Ten bosons on Haldane's sphere at 2l = 8 with V₀ and V₂ repulsion

N = 10 bosons share the 9 orbitals of one Landau level on a sphere, a finite shell with l = 4. That is the value 2l = N − 2 of the Moore–Read ν = 1 state. With n_m the number of pairs of angular momentum 2l − m (m even), and Haldane's pseudopotentials V_m as coefficients,
H = n₀ + n₂.
Bound the ground-state energy E.

Bounds are rounded outwards (lower ones down, upper ones up), and the certificate's constant down. Gaps come from the printed numbers, and the shares of the excess are rounded to sum to 100%.

The 5 numbers n_m ≥ 0 sum to 45. Spread evenly over the pair states they give 30.00, the mean energy of all 43,758 states. The occupations 500000005 of the L_z orbitals give E ≤ 20.41. An unrestricted condensate (50 ms) gives E ≤ 22.87. The best vector in 1,514 occupation states (50 ms) gives E ≤ 18.81. Gaps to the best upper bound are given as shares of the 11.19 gained below that mean.

Minimizing ⟨H⟩ over mean n_m, under conditions that every state obeys, bounds E from below. The rank-k density multipole has the square G_k = 10 + 2 Σ R_k(m) n_m ≥ 0, where the 6j symbol in R_k(m) = 9(−1)^m{4 4 8−m; 4 4 k} makes it a polynomial in x = (8 − m)(9 − m)/40 − 1: R₁ = x, R₂ = (120 x² + 3 x − 40)/77.
With G₁ alone, the minimum 13.46 has n₀ = 175/13 and n₄ = 410/13, where R₁ ≈ 0.800, −0.500 and G₁ = 0. Dually, with rounded multipliers, every V_m ≥ 0.3846 + 0.7692 R₁, and Σ R_k n_m ≥ −5, so E ≥ 45·0.3846 − 5·0.7692 ≥ 13.46.
With G₁, …, G₄ alone, the minimum 13.75 has n₀ ≈ 13.76, n₄ ≈ 30.48 and n₈ ≈ 0.764, where R₄ ≈ 0.098, −0.233, 1.000 and G₁ = G₄ = 0. Dually, again with rounded multipliers, every V_m ≥ 0.4145 + 0.6972 R₁ + 0.2827 R₄, so E ≥ 45·0.4145 − 5·0.9799 ≥ 13.75.
With G₁, …, G₅ alone, the minimum 14.80 has n₀ ≈ 14.81, n₄ ≈ 25.25, n₆ ≈ 4.79 and n₈ ≈ 0.155, where R₅ ≈ 0.028, −0.290, 0.432, −1.000 and G₁ = G₄ = G₅ = 0.
Each row gives the bound, and the multipole that its minimum violates most, both from unrounded n_m.
conditions | E ≥ | gap | worst multipole | time
G_k, k ≤ 1 | 13.46 | 48% | G₅ = −7.6 | <1 ms
G_k, k ≤ 2 | 13.46 | 48% | G₅ = −7.6 | <1 ms
G_k, k ≤ 3 | 13.46 | 48% | G₅ = −7.6 | <1 ms
G_k, k ≤ 4 | 13.75 | 45% | G₅ = −8.4 | <1 ms
G_k, k ≤ 5 | 14.80 | 36% | all ≥ 0 | <1 ms

A rounded certificate for the full linear program subtracts
0.304 G₁ + 0.195 G₄ + 0.125 G₅
from H, leaving the constant −6.2400 and pair energies ≥ 0.4670. So E ≥ 45·0.4670 − 6.2400 ≥ 14.77. The best trial state's excess of 4.04 over that sits, by unrounded values, in n₂ (47%), G₄ (28%), G₅ (17%) and G₁ (7%), with the other 1% in smaller terms. The unrounded certificate, which isn't printed, proves the stronger 14.80.

In all, 14.80 ≤ E ≤ 18.81, with the lower bound from the unrounded certificate.

The mean n_m at each optimum, and the structure factor from all the unrounded n_m (uncertified):
m | x | spread evenly | linear program | best trial
0 | 0.80 | 17.00 | 14.81 | 11.47
2 | 0.05 | 13.00 | 0 | 7.33
4 | −0.50 | 9.00 | 25.25 | 23.50
6 | −0.85 | 5.00 | 4.79 | 2.67
8 | −1.00 | 1.00 | 0.15 | 0.03
G_k/10 for k = 1, …, 8, linear program: 0, 2.33, 3.91, 0, 0, 2.37, 3.19, 2.01.
Best trial: 0.10, 1.02, 3.46, 0.58, 0.54, 2.75, 3.05, 1.75.

With the same H and other fluxes:
2l | E ≥ | E ≤
6 | 19.90 | 21.55
7 | 17.93 | 20.41
8 | 14.80 | 18.81
9 | 13.01 | 15.87
The cusp E(7) + E(9) − 2E(8) lies between −6.68 and 6.68, which leaves its sign open.